Testing a bound from the variance for a quartic single well

(a) A particle on the line has H = −d²/dx² + V with V = 4x⁴ + x² − x/4 (ħ²/2m = 1). E₀ is its lowest energy. The state ψ = φ = e^(−5x²/4) has mean energy η and variance σ². Let C = η − σ. Prove or refute the claim E₀ ≥ C.
(b) A particle on the line has H = −d²/dx² + V with V = 4x⁴ + 4x² − x/4 (ħ²/2m = 1). The state ψ = φ = e^(−3x²/2) has mean energy η and variance σ². The rest is as in (a).
(c) A particle on the line has H = −d²/dx² + V with V = 4x⁴ + 9x² − x/4 (ħ²/2m = 1). The state ψ = φ = e^(−7x²/4) has mean energy η and variance σ². The rest is as in (a).

Bounds are rounded outwards (lower ones down, upper ones up), energy variances are rounded up, and in the proof C is rounded towards E₀. Gaps and percentages come from the rounded numbers as printed.

(a) For ψ = φ = e^(−5x²/4), (H − 2)ψ = (4x⁴ − 21x²/4 − x/4 + 1/2)φ. Averaging over the normalized φ², x is Gaussian with mean 0 and variance 1/5, so ⟨x⟩ = 0, ⟨x²⟩ = 1/5, ⟨x³⟩ = 0, ⟨x⁴⟩ = 3/25, ⟨x⁵⟩ = 0, ⟨x⁶⟩ = 3/25 and ⟨x⁸⟩ = 21/125. Then
  (ψ, (H − 2)ψ) = ⟨4x⁴ − 21x²/4 − x/4 + 1/2⟩ = 12/25 − 21/20 + 1/2 = −7/100
  ‖(H − 2)ψ‖² = ⟨16x⁸ − 42x⁶ − 2x⁵ + 505x⁴/16 + 21x³/8 − 83x²/16 − x/4 + 1/4⟩ = 336/125 − 126/25 + 303/80 − 83/80 + 1/4 = 81/125
so η = 2 − 7/100 = 193/100 and σ² = 81/125 − (7/100)² < 0.644. Exactly, σ² = 6431/10000, so C = 193/100 − √(6431/10000) < 1.13. Some point of the spectrum lies within σ of η, but it need not be the lowest.

For real W(x), integrating ‖ψ′ + Wψ‖² by parts gives H = A†A + U, with A = d/dx + W and U = V + W′ − W². As A†A ≥ 0, E₀ ≥ inf U, and a number lies under U if the difference can be written with no negative term. With W = ax, U = 4x⁴ + (1 − a²)x² − x/4 + a, and inf U is largest near a = 1.75. For W = 2x,
  W′ = 2 and W² = 4x²
  U = 4x⁴ − 3x² − x/4 + 2
  U − 5/4 = 4x⁴ − 3x² − x/4 + 3/4 = 4(x² − 2/5)² + (1/5)(x − 5/8)² + 51/1600 ≥ 0
so E₀ ≥ 5/4 = 1.25. That exceeds C, so the claim is true here. From above, E₀ ≤ η.

So 1.25 ≤ E₀ ≤ 1.93, a gap of 36% of the zero-point energy (1.91). Numerically (uncertified) E₀ ≈ 1.900. On the same scale the lower bound misses it by 34%, and the upper by 1.6%. C ≈ 1.128 lies below the numerical E₀ by 40% of that scale. The next level is near 6.59, against η ≈ 1.93.

(b) For ψ = φ = e^(−3x²/2), (H − 2)ψ = (4x⁴ − 5x² − x/4 + 1)φ. Averaging over the normalized φ², x is Gaussian with mean 0 and variance 1/6, so ⟨x⟩ = 0, ⟨x²⟩ = 1/6, ⟨x³⟩ = 0, ⟨x⁴⟩ = 1/12, ⟨x⁵⟩ = 0, ⟨x⁶⟩ = 5/72 and ⟨x⁸⟩ = 35/432. Then
  (ψ, (H − 2)ψ) = ⟨4x⁴ − 5x² − x/4 + 1⟩ = 1/3 − 5/6 + 1 = 1/2
  ‖(H − 2)ψ‖² = ⟨16x⁸ − 40x⁶ − 2x⁵ + 33x⁴ + 5x³/2 − 159x²/16 − x/2 + 1⟩ = 35/27 − 25/9 + 11/4 − 53/32 + 1 = 529/864
so η = 2 + 1/2 = 5/2 and σ² = 529/864 − (1/2)² = 313/864. So C = 5/2 − √(313/864) = 5/2 − √1878/72 < 1.90.

With W = ax, U = 4x⁴ + (4 − a²)x² − x/4 + a, and inf U is largest near a = 2.33. For W = 5x/2,
  W′ = 5/2 and W² = 25x²/4
  U = 4x⁴ − 9x²/4 − x/4 + 5/2
  U − 2 = 4x⁴ − 9x²/4 − x/4 + 1/2 = 4(x² − 1/3)² + (5/12)(x − 3/10)² + 13/720 ≥ 0
so E₀ ≥ 2. That exceeds C, so the claim is true here. From above, E₀ ≤ η.

So 2.00 ≤ E₀ ≤ 2.50, a gap of 20% of the zero-point energy (2.49). Numerically (uncertified) E₀ ≈ 2.482. On the same scale the lower bound misses it by 19%, and the upper by 0.72%. C ≈ 1.898 lies below the numerical E₀ by 23% of that scale. The next level is near 8.10, against η ≈ 2.50.

(c) For ψ = φ = e^(−7x²/4), (H − 3)ψ = (4x⁴ − 13x²/4 − x/4 + 1/2)φ. Averaging over the normalized φ², x is Gaussian with mean 0 and variance 1/7, so ⟨x⟩ = 0, ⟨x²⟩ = 1/7, ⟨x³⟩ = 0, ⟨x⁴⟩ = 3/49, ⟨x⁵⟩ = 0, ⟨x⁶⟩ = 15/343 and ⟨x⁸⟩ = 15/343. Then
  (ψ, (H − 3)ψ) = ⟨4x⁴ − 13x²/4 − x/4 + 1/2⟩ = 12/49 − 13/28 + 1/2 = 55/196
  ‖(H − 3)ψ‖² = ⟨16x⁸ − 26x⁶ − 2x⁵ + 233x⁴/16 + 13x³/8 − 51x²/16 − x/4 + 1/4⟩ = 240/343 − 390/343 + 699/784 − 51/112 + 1/4 = 683/2744
so η = 3 + 55/196 = 643/196 and σ² = 683/2744 − (55/196)² < 0.171. Exactly, σ² = 6537/38416, so C = 643/196 − √(6537/38416) < 2.869.

With W = ax, U = 4x⁴ + (9 − a²)x² − x/4 + a, and inf U is largest near a = 3.15. For W = 3x,
  W′ = 3 and W² = 9x²
  U = 4x⁴ − x/4 + 3
  U − 189/64 = 4x⁴ − x/4 + 3/64 = (x − 1/4)²[4(x + 1/4)² + 1/2] ≥ 0
so E₀ ≥ 189/64 > 2.953. That exceeds C, so the claim is true here. From above, E₀ ≤ η.

So 2.953 ≤ E₀ ≤ 3.281, a gap of 10% of the zero-point energy (3.28). Numerically (uncertified) E₀ ≈ 3.2745. On the same scale the lower bound misses it by 9.8%, and the upper by 0.20%. C ≈ 2.8681 lies below the numerical E₀ by 12% of that scale. The next level is near 10.3, against η ≈ 3.28.